Casimir bounds for Mn₁₃ as a 13-site fragment of the kagome lattice

Sites 1, 2, 3, 4, 7, 8, 12 are Mn⁴⁺ (s = 3/2); sites 5, 6, 9, 10, 11, 13 are Mn³⁺ (s = 2). H = Σ J Sᵢ·Sⱼ over 17 bonds (model values, cm⁻¹):
J = 60 on 6–7, 8–9
J = 40 on 3–6, 3–7, 4–8, 4–9
J = −10 on 1–3, 2–4, 7–8, 7–12, 8–12
J = 4 on 5–6, 5–11, 6–11, 9–10, 9–13, 10–13
Bound E₀, the lowest of its 2.6×10⁸ energies, by splitting H into solvable pieces.

Bounds are rounded outwards (lower ones down, upper ones up). Gaps, the slack and its shares come from the printed numbers.

If H is a sum of pieces, E₀ is at least the sum of their lowest eigenvalues. S(A) sums the spins on the sites A, so S(A)² = Σ s(s+1) + 2Σ Sᵢ·Sⱼ. Two such spins of sizes a and b, coupled to c (written a ⊗ b → c), have S(A)·S(B) = [c(c+1) − a(a+1) − b(b+1)]/2. Images are under the 8 symmetries generated by (10 13) and (1 2)(3 4)(5 10)(6 9)(7 8)(11 13).

Minimizing each bond, E₀ ≥ −5×10×(3/2)×(3/2) − 2×40×(3/2)×(2 + 1) − 2×40×(3/2)×(3/2 + 1) − 6×4×2×(2 + 1) − 2×60×(3/2)×(2 + 1) = −1456.5. That would need S₆·S(3,5,7,11) = −2×4.5 − 2×6 = −21, below its minimum −16.

A star is a site with some of its neighbours. A linear program shares the couplings among stars:
  4 S₆·S(3,5,7,11) ≥ −4×2×(7 + 1) = −64; likewise S₉·S(4,8,10,13)
  10 S₃·S(6,7) ≥ −10×(3/2)×(7/2 + 1) = −67.5; likewise S₄·S(8,9)
  26 S₆·S(3,7) ≥ −26×2×(3 + 1) = −208; likewise S₉·S(4,8)
  30 S₇·S(3,6) ≥ −30×(3/2)×(7/2 + 1) = −202.5; likewise S₈·S(4,9)
  −10 S₁·S₃ ≥ −10×(3/2)×(3/2) = −22.5; likewise S₂·S₄
  4 S₅·S₁₁ ≥ −4×2×(2 + 1) = −24; likewise S₁₀·S₁₃
  −10 S₇·S₈ ≥ −10×(3/2)×(3/2) = −22.5
  −10 S₇·S₁₂ ≥ −10×(3/2)×(3/2) = −22.5; likewise S₈·S₁₂
Pairs in several pieces get their full J: 26 + 10 + 4 = 40 on 3–6; 30 + 10 = 40 on 3–7; 30 + 26 + 4 = 60 on 6–7 (and pairs equivalent by symmetry). So E₀ ≥ −2×64 − 2×67.5 − 2×208 − 2×202.5 − 2×22.5 − 2×24 − 22.5 − 2×22.5 = −1244.5. No weights do better: ⟨Sᵢ·Sⱼ⟩ = 2.25 on 1–3, 2–4, 7–8, 7–12, 8–12; −4 on 3–6, 4–9, 5–6, 6–7, 6–11, 8–9, 9–10, 9–13; −2.75 on 3–7, 4–8; −6 on 5–11, 10–13 obeys all such inequalities at this energy. But it makes S(5,6,11)² = 18 + 2×(−2×4 − 6) = −10, below its minimum 0.

Adding triangles:
  20 S(3,6,7)² ≥ 0; likewise S(4,8,9)²
  2 S(5,6,11)² ≥ 0; likewise S(9,10,13)²
  −10 S₁·S₃ ≥ −10×(3/2)×(3/2) = −22.5; likewise S₂·S₄
  20 S₆·S₇ ≥ −20×(3/2)×(2 + 1) = −90; likewise S₈·S₉
  −10 S₇·S₈ ≥ −10×(3/2)×(3/2) = −22.5
  −10 S₇·S₁₂ ≥ −10×(3/2)×(3/2) = −22.5; likewise S₈·S₁₂
Pairs in several pieces get their full J: 40 + 20 = 60 on 6–7 (and pairs equivalent by symmetry). Subtract the squares' s(s+1) terms, 80×3.75 + 52×6 = 612. So E₀ ≥ −2×22.5 − 2×90 − 22.5 − 2×22.5 − 612 = −904.5.

S(A)², S(B)² and S(A)·S(B) commute, so mixed pieces are solvable too, bonded or not:
  −2.8 S(5,11)·S(3,6,7) + 0.6 S(5,11)² + 1.8 S(3,6,7)² is least at 4 ⊗ 3 → 7: −2.8×12 + 0.6×20 + 1.8×12 = 0 [2 images]
  6.8 S₆·S(3,5,7,11) + 1.4 S(3,5,7,11)² is least at 2 ⊗ 4 → 2: 6.8×(−10) + 1.4×20 = −40 [2 images]
  23.6 S₃·S(6,7) + 19.8 S(6,7)² is least at 3/2 ⊗ 1/2 → 1: 23.6×(−1.25) + 19.8×0.75 = −14.65 [2 images]
  10 S₇·S(3,6) + 3 S(3,6)² is least at 3/2 ⊗ 5/2 → 1: 10×(−5.25) + 3×8.75 = −26.25 [2 images]
  −10 S₁·S₃ ≥ −10×(3/2)×(3/2) = −22.5; likewise S₂·S₄
  −10 S₇·S₈ ≥ −10×(3/2)×(3/2) = −22.5
  −10 S₇·S₁₂ ≥ −10×(3/2)×(3/2) = −22.5; likewise S₈·S₁₂
Pairs in several pieces get their full J: 2.8 − 2.8 = 0 on 3–5, 5–7; 23.6 + 6.8 + 6 + 3.6 = 40 on 3–6; 23.6 + 10 + 3.6 + 2.8 = 40 on 3–7; 6.8 − 2.8 = 4 on 5–6; 2.8 + 1.2 = 4 on 5–11; 39.6 + 10 + 6.8 + 3.6 = 60 on 6–7 (and pairs equivalent by symmetry). Subtract the squares' s(s+1) terms, 57.2×6 + 58.4×3.75 = 562.2. So E₀ ≥ −2×40 − 2×14.65 − 2×26.25 − 2×22.5 − 22.5 − 2×22.5 − 562.2 = −836.5.

Any state's mean energy bounds E₀ from above. A collinear state with 6, 9 down frustrates 3–7, 4–8, 5–11, 10–13 and gives −2×180 − 2×120 − 5×22.5 − 4×16 + 2×16 + 2×90 = −564.5. In a coupled state Sᵢ acts as gᵢS(A) (projection theorem), with g = 1 at first. Joining A to B adds the energy K times the product S(A)·S(B), where K = Σ J gᵢgⱼ over the bonds between them:
  Align S(1,2,12) to 9/2: g = 1/3.
  Align S(3,7) to 3: g = 1/2, inner bonds 40×2.25 = 90.
  Align S(4,8) to 3: g = 1/2, inner bonds 40×2.25 = 90.
  S₁₀ with S₁₃, 2 ⊗ 2 → 0: product (0 − 6 − 6)/2 = −6, K = 4, energy −24.
  S₅ with S₁₁, 2 ⊗ 2 → 0: product (0 − 6 − 6)/2 = −6, K = 4, energy −24.
  S(3,7) with S₆, 3 ⊗ 2 → 1: product (2 − 12 − 6)/2 = −8, K = 40×(1/2) + 60×(1/2) = 50, energy −400; g scales by (12 − 8)/2 = 2 and −1.
  S(4,8) with S₉, 3 ⊗ 2 → 1: product (2 − 12 − 6)/2 = −8, K = 40×(1/2) + 60×(1/2) = 50, energy −400; g scales by (12 − 8)/2 = 2 and −1.
  S(3,6,7) with S(4,8,9), 1 ⊗ 1 → 2: product (6 − 2 − 2)/2 = 1, K = −10, energy −10; g scales by 1/2 and 1/2.
  S(1,2,12) with S(3,4,6,7,8,9), 9/2 ⊗ 2 → 13/2: product (48.75 − 24.75 − 6)/2 = 9, K = −4×10×(1/3)×(1/2) = −20/3, energy −60.
So E₀ ≤ 2×90 − 2×24 − 2×400 − 10 − 60 = −738, with S = 13/2 carried by S(1,2,3,4,6,7,8,9,12).

method | certified E₀ | relative gap to −770.18
17 bonds | ≥ −1456.50 | 89%
+ 57 stars | ≥ −1244.50 | 62%
+ 5 triangles | ≥ −904.50 | 17%
13 pieces as above | ≥ −836.50 | 8.6%
best mixed pieces found on pairs, ≤ 6 connected sites, stars or bicliques (0.4 s) | ≥ −834.61 | 8.4%
SDP, ⟨O†O⟩ ≥ 0 for O linear in the spins (31 moments, <0.1 s) | ≥ −944.51 | 23%
SDP, O quadratic (934 moments, 1 s) | ≥ −787.44 | 2.2%
collinear | ≤ −564.50 | 27%
coupled | ≤ −738.00 | 4.2%
matrix-product state (80 multiplets kept, S = 13/2, 6 s) | ≤ −770.18 | 0

Uncertified ⟨Sᵢ·Sⱼ⟩, averaged over images, in the matrix-product state (coupled state in brackets): 1.90 (1.50) on 1–3, −2.74 (−4.00) on 3–6, 0.41 (2.25) on 3–7, −0.76 (0.00) on 5–6, −5.00 (−6.00) on 5–11, −3.70 (−4.00) on 6–7, 1.38 (1.00) on 7–8, 1.79 (1.50) on 7–12. The last split's slack, −770.18 + 836.5 = 66.32, divides among its pieces by how far their means in that state (from unrounded correlations) exceed their minima:
piece | mean | minimum | share with images
23.6 S₃·S(6,7) + 19.8 S(6,7)² | −8.4 | −14.65 | 19%
10 S₇·S(3,6) + 3 S(3,6)² | −20.1 | −26.25 | 19%
6.8 S₆·S(3,5,7,11) + 1.4 S(3,5,7,11)² | −34.6 | −40 | 16%
−10 S₇·S₁₂ | −17.9 | −22.5 | 14%
−10 S₇·S₈ | −13.8 | −22.5 | 13%
−10 S₁·S₃ | −19.0 | −22.5 | 11%
−2.8 S(5,11)·S(3,6,7) + 0.6 S(5,11)² + 1.8 S(3,6,7)² | 3.0 | 0 | 9%
Rounding makes the shares total 101%.